From DQ towards DQG, one inequality at a time: GeH, (5e, 5o)

The bond length is set to 1.60 Å. H is the Coulomb Hamiltonian of 5 electrons in the 5 natural orbitals of a ²B₁ CASSCF/cc-pVDZ solution, with 14 inner orbitals (7 a₁, 1 a₂, 3 b₁, 3 b₂) kept full. This finite model is defined by its integrals in double precision, and its lower bounds say nothing about the continuum.

Orbitals (C2v labels; main atomic weights):
1 (a₁): σ; H 1s 46%, Ge 4s 36%
2 (a₁): σ on Ge; Ge 4s 55%, Ge 4p 35%
3 (b₁), 4 (b₂): Ge 4pπ
5 (a₁): σ*; Ge 4p 46%, H 1s 43%

The determinant Φ with occupations |22100⟩ and unpaired spins up lies at −2075.8584 hartree. E is H's lowest doublet eigenvalue, in millihartree (mEh) from there, and −E will be called the correlation energy. Starting from the DQ lower bound, how much does each short violated inequality of type G buy?

Energy bounds are rounded outwards (lower ones down, upper ones up). The gaps and percentages that follow come from the printed numbers.

⟨H⟩ is linear in the one- and two-electron density matrices (the moments), so its minimum under conditions that every state obeys is a lower bound, here certified in interval arithmetic. The minimizing moments are called the optimum. With annihilators a, occupations n = a†a and their total N, ⟨B†B⟩ ≥ 0 for any linear combination B of monomials aa (D), a†a† (Q) or a†a (G). With S_z = S = 1/2, the sum rules are ⟨X(N↑ − 3)⟩ = ⟨X(N↓ − 2)⟩ = ⟨XS₊⟩ = 0 for X = 1 or a†a.

Full CI (18 ²B₁ functions) gives a state Ψ with the leading weights |22100⟩ 0.959, |20120⟩ 0.022, |02102⟩ 0.0062, |11102⟩ 0.0045, |20102⟩ 0.0033, |11120⟩ 0.0030 and occupations 1.977, 1.942, 1.000, 0.051, 0.031. Ψ proves E ≤ −33.131 and is numerically exact, so a lower bound's gap to that is its own slack. DQ gives E ≥ −47.27, a gap of 43% of the correlation energy, and DQG gives E ≥ −34.476 (4.1%, in 0.2 s). Each step below finds a few monomials that expose a violation in the last optimum, imposes the condition on all their combinations (a small block of its matrix), and minimizes again. Progress is given as a share of the way from DQ to DQG. Moments are uncertified, and those of the DQ optimum include the occupations 1.956, 1.922, 1.007, 0.072, 0.043.

Step 1. The optimum violates G on orbital 3 [Ge 4pπ]. For B = a†₃↑a₃↓, B†B = (1−n₃↑)n₃↓ = n₃↓ − n₃↑n₃↓ has the mean 0.001 in Ψ, but −0.019 in that optimum. Then E ≥ −46.35, up by 0.92, and 7.2% of the way.

Step 2. The optimum violates G on orbital 4 [Ge 4pπ]. For B = a†₄↑a₄↓, B†B = (1−n₄↑)n₄↓ = n₄↓ − n₄↑n₄↓ has the rounded mean 0.000 in Ψ, but −0.017 in that optimum. Then E ≥ −45.71, up by 0.64, and 12% of the way.

Step 3. The optimum violates G on orbital 5 [σ*]. For B = a†₅↑a₅↓, B†B = (1−n₅↑)n₅↓ = n₅↓ − n₅↑n₅↓ has the rounded mean 0.000 in Ψ, but −0.012 in that optimum. Then E ≥ −43.13, up by 2.58, and 32% of the way.

Step 4. The optimum violates G on orbitals 1 [σ], 3 [Ge 4pπ] and 5 [σ*]. Take B₁ = a†₅↑a₁↓ and B₂ = a†₃↑a₃↓.
rounded mean of | Ψ | after step 3
B₁†B₁ = n₁↓(1−n₅↑) = n₁↓ − n₁↓n₅↑ | 0.982 | 0.975
B₂†B₂ = (1−n₃↑)n₃↓ = n₃↓ − n₃↑n₃↓ | 0.001 | 0.000
B₁†B₂ = a†₁↓a₅↑a†₃↑a₃↓ = −a†₁↓a†₃↑a₅↑a₃↓ | 0.036 | 0.103
For B = B₁ − 6B₂, the last column gives ⟨B†B⟩ = 0.975 + 36×0.000 − 12×0.103 = −0.261, against 0.586 in Ψ. Then E ≥ −42.75, up by 0.38, and 35% of the way.

Step 5. The optimum violates G on orbital 2 [σ on Ge]. For B = a†₂↑a₂↓, B†B = (1−n₂↑)n₂↓ = n₂↓ − n₂↑n₂↓ has the mean 0.004 in Ψ, but −0.007 in that optimum. Then E ≥ −42.48, up by 0.27, and 37% of the way.

Step 6. The optimum violates G on orbitals 1 [σ] and 2 [σ on Ge]. Take B₁ = a†₁↑a₂↓ and B₂ = a†₂↑a₂↓.
rounded mean of | Ψ | after step 5
B₁†B₁ = (1−n₁↑)n₂↓ = n₂↓ − n₁↑n₂↓ | 0.007 | 0.003
B₂†B₂ = (1−n₂↑)n₂↓ = n₂↓ − n₂↑n₂↓ | 0.004 | 0.000
B₁†B₂ = −n₂↓a†₂↑a₁↑ | 0.003 | 0.014
In the last column B₂ has a mean square of about zero, which by Cauchy–Schwarz leaves no room for such a cross term. For B = B₁ − B₂, ⟨B†B⟩ = 0.003 + 0.000 − 2×0.014 = −0.025, against 0.005 in Ψ. Then E ≥ −41.08, up by 1.40, and 48% of the way.

Step 7. The optimum violates G on orbital 5 [σ*]. For B = a†₅↓a₅↑, B†B = n₅↑(1−n₅↓) = n₅↑ − n₅↑n₅↓ has the mean 0.002 in Ψ, but −0.005 in that optimum. Then E ≥ −40.77, up by 0.31, and 51% of the way.

Step 8. The optimum violates G on orbitals 1 [σ] and 2 [σ on Ge]. Take B₁ = a†₁↑a₁↓ and B₂ = a†₂↑a₂↓.
rounded mean of | Ψ | after step 7
B₁†B₁ = (1−n₁↑)n₁↓ = n₁↓ − n₁↑n₁↓ | 0.004 | 0.007
B₂†B₂ = (1−n₂↑)n₂↓ = n₂↓ − n₂↑n₂↓ | 0.004 | 0.002
B₁†B₂ = a†₁↓a₁↑a†₂↑a₂↓ = a†₁↓a†₂↑a₂↓a₁↑ | −0.004 | −0.010
In the last column the cross term's size exceeds the Cauchy–Schwarz limit √(0.007×0.002) = 0.004. For B = B₁ + B₂, ⟨B†B⟩ = 0.007 + 0.002 − 2×0.010 = −0.011, against 0.000 in Ψ. Then E ≥ −40.55, up by 0.22, and 53% of the way.

Step 9. The optimum violates G on orbitals 1 [σ] and 2 [σ on Ge]. Take B₁ = a†₂↓a₁↓ and B₂ = a†₁↑a₂↑.
rounded mean of | Ψ | after step 8
B₁†B₁ = n₁↓(1−n₂↓) = n₁↓ − n₁↓n₂↓ | 0.029 | 0.021
B₂†B₂ = (1−n₁↑)n₂↑ = n₂↑ − n₁↑n₂↑ | 0.010 | 0.002
B₁†B₂ = a†₁↓a₂↓a†₁↑a₂↑ = a†₁↑a†₁↓a₂↓a₂↑ | 0.007 | 0.014
In the last column the cross term's size exceeds the Cauchy–Schwarz limit √(0.021×0.002) = 0.006. For B = B₁ − 2B₂, ⟨B†B⟩ = 0.021 + 4×0.002 − 4×0.014 = −0.027, against 0.041 in Ψ. Then E ≥ −40.50, up by 0.05, and 53% of the way.

Step 10. The optimum violates G on orbitals 3, 4 [Ge 4pπ]. For B = a†₄↑a₃↓, B†B = n₃↓(1−n₄↑) = n₃↓ − n₃↓n₄↑ has the mean 0.001 in Ψ, but −0.003 in that optimum. Then E ≥ −40.48, up by 0.02, and 53% of the way.

Some later steps, taken in the same way:
step | type | the block's lowest eigenvalue | E ≥ | of the way | gap over −E
15 | G | −0.0037 | −39.95 | 57% | 21%
20 | G | −0.0034 | −38.56 | 68% | 16%
30 | G | −0.0025 | −37.87 | 73% | 14%
40 | G | −0.00088 | −37.62 | 75% | 14%

At step 10, withdrawing the block of step 1, 2, 3, 4, 5, 6, 7, 8, 9 or 10 would cost under 0.01, 0.82, 2.61, 0.44, under 0.01, 1.64, 0.18, 0.23, 0.06 or 0.02 mEh. After step 40, the whole matrix still has an eigenvalue of −0.016 in G.